Gap of a frustration-free condensate with 3 modes

N bosons with annihilators a, b, c have the Hamiltonian H/N, where H = B₁†B₁ + B₂†B₂ + B₃†B₃ + B₄†B₄ and
B₁ = a² − 4c²
B₂ = ab − 2bc
B₃ = ab − 2c²
B₄ = bc − c²
Bound the least nonzero level Δ as N → ∞.

All bounds are rounded outwards (lower ones down, upper ones up). The percentage width comes from the printed bounds.

H is a sum of positive terms hᵢⱼ, one for each pair of particles. On monomials in the creation operators it acts by differentiation, and is an integer matrix. Two particles: H = [[2,0,0,−8], [0,2,−2,−4], [0,−2,5,−2], [−8,−2,−1,42]] on a²,ab,bc,c²; and H = 0 on any other pair. So a pair term has norm at most 43.767.

Upper bounds. A condensate φ on which every B vanishes has zero energy. Move one boson to an eigenvector of the weighted sum of ∇B∇Bᵀ/|φ|². That state is an eigenstate of H/N up to an error of order 1/√N, so each nonzero eigenvalue x is at least Δ. For example, by amplitudes a:b:c,
0:1:0 has [[2,0,−2], [0,0,0], [−2,0,5]], x(x − 1)(x − 6) = 0, so Δ ≤ 1.
2:1:1 has [[18,2,−38], [2,5,−9], [−38,−9,85]]/6, x(3x² − 54x + 43) = 0, so Δ ≤ (27 − 10√6)/3 ≤ 0.83504.

Lower bounds. H² sums products of pair terms that coincide (≥ 0), share one particle (T) or are disjoint (R ≥ 0). If T + tR ≥ κH for n particles and some fixed t, averaging over the n-subsets of N particles gives T + tR(n − 3)/(N − 3) ≥ κH(N − 2)/(n − 2). For large N the left side is at most H², so Δ ≥ κ/(n − 2). For n = 3, κ is the least generalized eigenvalue away from the zero mode. On the class of connected states on which H acts:
a³,a²b,a²c,ab²,abc,ac²,b²c,bc²,c³: H = [[6,0,0,0,0,−8,0,0,0], [0,6,0,0,−2,−4,0,−8,0], [0,0,2,0,0,0,0,0,−24], [0,0,0,4,0,0,−4,−4,0], [0,−4,0,0,7,−2,0,−4,−12], [−24,−4,0,0,−1,42,0,0,0], [0,0,0,−4,0,0,10,−2,0], [0,−8,0,−4,−2,0,−2,52,−6], [0,0,−8,0,−2,0,0,−2,126]], T = [[24,0,0,0,0,−32,0,0,0], [0,24,0,0,4,−16,0,−104,72], [0,0,128,0,32,0,0,32,−2016], [0,0,0,16,8,0,−28,−44,24], [0,8,64,16,44,4,8,−160,−1056], [−96,−16,0,0,2,136,0,36,12], [0,0,0,−28,4,0,58,−22,12], [0,−104,32,−44,−80,36,−22,908,−786], [0,24,−672,8,−176,4,4,−262,10590]], (κ − 4)(κ − 6)(31κ⁶ − 3206κ⁵ + 49981κ⁴ + 39080κ³ − 816346κ² + 570152κ + 327168) = 0, κ = −4.146
That proves nothing.

Lower bounds on Δ as n grows. Knabe's version uses only the n-particle gap ε and the pair term's norm, and the other columns are κ/(n − 2):
n | largest matrix | gap ε of H ≥ | Knabe (ε − 43.767)/(n − 2) | t = 0 | t = 1 | t = 100 | seconds
3 | 9 | 0.5367 | none | fails (≈ −4.1) | fails (≈ −4.1) | fails (≈ −4.1) | 0.01
4 | 14 | 1.447 | none | fails (≈ −2.2) | fails (≈ −1.6) | 0.176 | 0.02
5 | 20 | 2.554 | none | fails (≈ −1.3) | fails (≈ −0.53) | 0.661 | 0.02
7 | 35 | 4.274 | none | fails (≈ −0.49) | fails (≈ −0.040) | 0.819 | 0.02
10 | 65 | 7.042 | none | fails (≈ −0.24) | 0.211 | 0.8318 | 0.04
15 | 135 | 11.31 | none | fails (≈ −0.045) | 0.423 | 0.8332 | 0.09
25 | 350 | 19.7 | none | 0.132 | 0.618 | 0.83407 | 0.8

So 0.83407 ≤ Δ ≤ 0.83504, a width of 0.12% of the upper bound. A worst state (uncertified) at n = 25, t = 100 has mean composition 65:19:16%, against 67:17:17% (100% in all before rounding) for the best condensate above.